Ground state of 12 particles with the image-screened repulsion 1/r − 1/√(r² + 1) in a 2D harmonic trap

12 identical classical particles move in 2 dimensions, each with the energy U = ρ²/2 at distance ρ from the centre. Each of the 66 pairs adds v = 1/r − 1/√(r² + 1), with r the straight-line distance. Enclose the lowest energy E₀ over all configurations.

Bounds are rounded outwards (lower ones down, upper ones up). Gaps come from the printed bounds, and shares of the gap are rounded so that they add up.

The tangent in r² at r = 1.66 gives v ≥ 0.19829 − 0.040608r² (rounded outwards). As Σ_pairs r² ≤ 12 Σρ², each particle is left with U − 0.487296ρ² ≥ 0, and E₀ ≥ 13.08. A regular 12-gon at ρ = 1.36 has the distances 0.704, 1.36, 1.923, 2.356, 2.627, 2.72. Unrounded, they give v = 0.6028, 0.1429, 0.05863, 0.03375, 0.02490, 0.02258, with U = 0.9248, so E₀ ≤ 21.59.

The best of 600 numerical descents (4 mirror lines), with its particles grouped by ρ, and with distances and energies from the unrounded positions:
particles | ρ | azimuths φ (°) | nearest r | ΣU | Σv within
4 | 0.642 | 45 135 225 315 | 0.909 | 0.8255 | 1.7702
8 | 1.45 to 1.58 | 0 45 90 135 180 225 270 315 | 0.93 to 1.09 | 9.1679 | 2.2504
Pairs between rows add 4.5321. The total, verified and rounded up, gives E₀ ≤ 18.5461.

Let K(x, x′) = Σ_m K_m(ρ, ρ′) cos m(φ − φ′). If each K_m is a positive semidefinite form in a few functions of ρ, then Σ_ij K, with i = j included, is a sum of squares. Subtracting it and sharing the one-body terms among the pairs gives E₀ ≥ 66 min [v − 2K(x, x′) + W(x) + W(x′)] with W = [U − K(x, x)]/11. With functions adapted to the trial configuration above, a semidefinite program picks K at sampled positions, and the minimum is then bounded rigorously on small cells, and far out by the growth of U. Its dual, the relaxed optimum, is a pair distribution that no configuration need have. The table gives its (uncertified) particle count and mean ρ in zones cut midway between the rows above. Gaps are relative to 12a|v′(a)| = 8.76, with a = 0.934 the median nearest distance.
functions for m = 0, 1, … | relaxed optimum | lower bound | gap | seconds
3 1 1 1 | 9.04 at 0.84, 2.96 at 1.71 | 15.12 | 39% | 4.0
4 2 2 1 1 | 3.61 at 0.63, 8.39 at 1.41 | 17.47 | 12% | 4.1
5 3 3 2 2 1 1 1 | 3.53 at 0.61, 8.47 at 1.47 | 18.368 | 2.0% | 5.8
6 5 4 4 3 3 2 2 2 1 1 1 | 3.57 at 0.6, 8.43 at 1.49 | 18.5111 | 0.40% | 7.1
8 7 6 6 5 5 4 4 3 3 3 2 2 2 1 1 | 3.5 at 0.6, 8.5 at 1.48 | 18.5248 | 0.24% | 12

A harmonic costs nothing on a thin ring where its own sum vanishes. On the trial's largest row, the unrounded angles give Σ_ij cos m(φ − φ′) = 0, 0, 0, 0, 0, 0, 0, 64, 0, 0, 0, 0, 0, 0 for m = 1 to 14. Of the best kernel's gap of 0.0213 (with shares from unrounded values), 47% is the trial's Σ_ij K, led by m = 0 (37%), m = 4 (7%) and m = 8 (3%). Passing from sampled positions to whole cells loses 14%, and the rest is pairs above the minimum.

The number n of particles with ρ < 1.0625 is 4 in the trial and 3.5 in the best kernel's relaxed optimum. Once n is fixed, pairs with two, one or no particles there can have separate minima. For n = 4 a new kernel gives 6 × 0.2866395 + 32 × 0.2821152 + 28 × 0.2781708 ≥ 18.5363. One more kernel is made for n = 0 to 3 together and one for n = 5 to 12 together (49 s in all), and each n takes the best bound from any kernel, the earlier ones included:
n | E, at least
0 to 1 | 18.7490
2 | 18.6493
3 | 18.5453
4 | 18.5363
5 | 18.6000
6 | 18.6735
7 to 12 | 18.7458
Bounds above 18.5461 rule out all but n = 3 and 4 for a ground state. In all, 18.5363 ≤ E₀ ≤ 18.5461, a gap of 0.11% against the tangent's 62%.